Lowest level of a polyomino of 14 squares with attractive walls

· · A · · ·
· · B C D E
F G H I · ·
J K L M · ·
· · N · · ·

In the union of these 14 unit squares, a particle has the energy ∫|∇ψ|² + ∮αψ², so that ∂ψ/∂n + αψ = 0 on the boundary. Here α = −2 on every wall. Bound the lowest eigenvalue λ, in the continuum. How does λ respond to a change of one wall?

Bounds are rounded outwards (lower ones down, upper ones up). Gaps come from the printed bounds.

A constant ψ gives λ ≤ (−2×22)/14 = −22/7. Along a straight run of squares, the energy per unit probability is at least the lowest level of an interval with the same length and end coefficients.

direction | runs | length | α at the ends | level ≥
along x | A, N | 1 | −2, −2 | −5.7570
along x | BCDE, FGHI, JKLM | 4 | −2, −2 | −4.0054
along y | ABHLN | 5 | −2, −2 | −4.0008
along y | CIM | 3 | −2, −2 | −4.0388
along y | D, E | 1 | −2, −2 | −5.7570
along y | FJ, GK | 2 | −2, −2 | −4.2657

No square's two runs are cheaper than D's, so slicing gives λ ≥ −9.7624.

From above, try a piecewise bilinear ψ with these corner values:

 ·  ·  0  0  ·  ·  ·
 ·  ·  0  0  0  2 17
 0  0  0  0  0  2 17
 0  0  0  0  0  ·  ·
 0  0  0  0  0  ·  ·
 ·  ·  0  0  ·  ·  ·

Summed over A to N, ∫|∇ψ|² = (0 + 0 + 0 + 24 + 1350 + 0 + 0 + 0 + 0 + 0 + 0 + 0 + 0 + 0)/6 = 229 and ∫ψ² = (0 + 0 + 0 + 48 + 3924 + 0 + 0 + 0 + 0 + 0 + 0 + 0 + 0 + 0)/36 = 331/3. The integral of ψ² is 1529/3 where α = −2. So λ ≤ −2371/331 ≤ −7.163.

Hersch's method gives each shared edge its own number p, and adds p∫ψ² over that edge to the energy on one side and −p∫ψ² on the other, which changes nothing in total. Each square then separates into intervals with these Robin coefficients at their ends (α at walls), and λ is at least the lowest square's level. The table gives each interval's two coefficients and its ground state, with rounded constants and coordinates measured within the square, and adds up the exact levels, each rounded down.

square | x ends: ground state | y ends: ground state | level ≥
A | (−2, −2): cosh(2.40x − 1.2) | (2.006, −2): sinh(2.00y + 3.2) | −5.7570 − 3.9996 = −9.7566
B | (−2, −2.004): cosh(2.40x − 1.2) | (2.523, −2.006): sinh(2.00y + 1.1) | −5.7650 − 3.9898 = −9.7548
C | (2.004, −2.401): cosh(2.40x + 1.2) | (2.393, −2): sinh(1.99y + 1.2) | −5.7820 − 3.9731 = −9.7551
D | (2.401, −2.006): sinh(2.00x + 1.2) | (−2, −2): cosh(2.40y − 1.2) | −3.9972 − 5.7570 = −9.7542
E | (2.006, −2): sinh(2.00x + 3.2) | (−2, −2): cosh(2.40y − 1.2) | −3.9996 − 5.7570 = −9.7566
F | (−2, −1.966): cosh(2.39(1−x) − 1.2) | (1.274, −2): cosh(2.02y + 0.74) | −5.6905 − 4.0646 = −9.7551
G | (1.966, −2.397): cosh(2.40x + 1.2) | (2.172, −2): sinh(2.00y + 1.6) | −5.7645 − 3.9877 = −9.7522
H | (2.397, −1.848): sinh(1.84x + 1.0) | (1.984, −2.523): cosh(2.53y + 1.1) | −3.3694 − 6.3852 = −9.7546
I | (1.848, −2): cosh(2.00x + 1.6) | (1.999, −2.393): cosh(2.40y + 1.2) | −4.0118 − 5.7437 = −9.7555
J | (−2, −1.408): cosh(2.22(1−x) − 0.75) | (−2, −1.274): cosh(2.20(1−y) − 0.66) | −4.9351 − 4.8208 = −9.7559
K | (1.408, −1.888): cosh(1.90x + 0.95) | (−2, −2.172): cosh(2.48y − 1.1) | −3.6123 − 6.1422 = −9.7545
L | (1.888, −2.002): cosh(2.00x + 1.8) | (−2.006, −1.984): cosh(2.40(1−y) − 1.2) | −4.0168 − 5.7375 = −9.7543
M | (2.002, −2): sinh(2.00x + 3.8) | (−2, −1.999): cosh(2.40(1−y) − 1.2) | −3.9999 − 5.7550 = −9.7549
N | (−2, −2): cosh(2.40x − 1.2) | (−2, 2.006): sinh(2.00(1−y) + 3.2) | −5.7570 − 3.9996 = −9.7566

Hence λ ≥ −9.7566, set by A, E and N. Subdividing tightens this. Each row below uses the optimal p on its grid for the lower bound, and Rayleigh–Ritz with piecewise biquadratic functions for the upper one. Graded parts grow as 1:3:5:… from both ends.

parts per side | numbers p | functions | lower | upper | gap/(−upper) | time
1 | 17 | 79 | −9.7565 | −9.6864 | 0.72% | 7 ms
2 equal | 90 | 269 | −9.7562 | −9.7462 | 0.10% | 10 ms
4 graded | 404 | 985 | −9.7560 | −9.7543 | 0.017% | 40 ms
8 graded | 1704 | 3761 | −9.75594 | −9.75581 | 0.0013% | 0.1 s
16 graded | 6992 | 14689 | −9.755929 | −9.755917 | 0.00012% | 1.0 s

With a single wall changed, the same two methods give these enclosures of λ, for seven of the 14 walls.

wall | α | lower | upper
bottom of DE | −2 → 0 | −9.702 | −9.700
right of IM | −2 → 0 | −9.756 | −9.755
right of N | −2 → 0 | −9.756 | −9.755
right of A | −2 → 0 | −9.756 | −9.755
bottom of M | −2 → 0 | −9.756 | −9.755
left of AB | −2 → 0 | −9.756 | −9.755
left of FJ | −2 → 0 | −9.756 | −9.755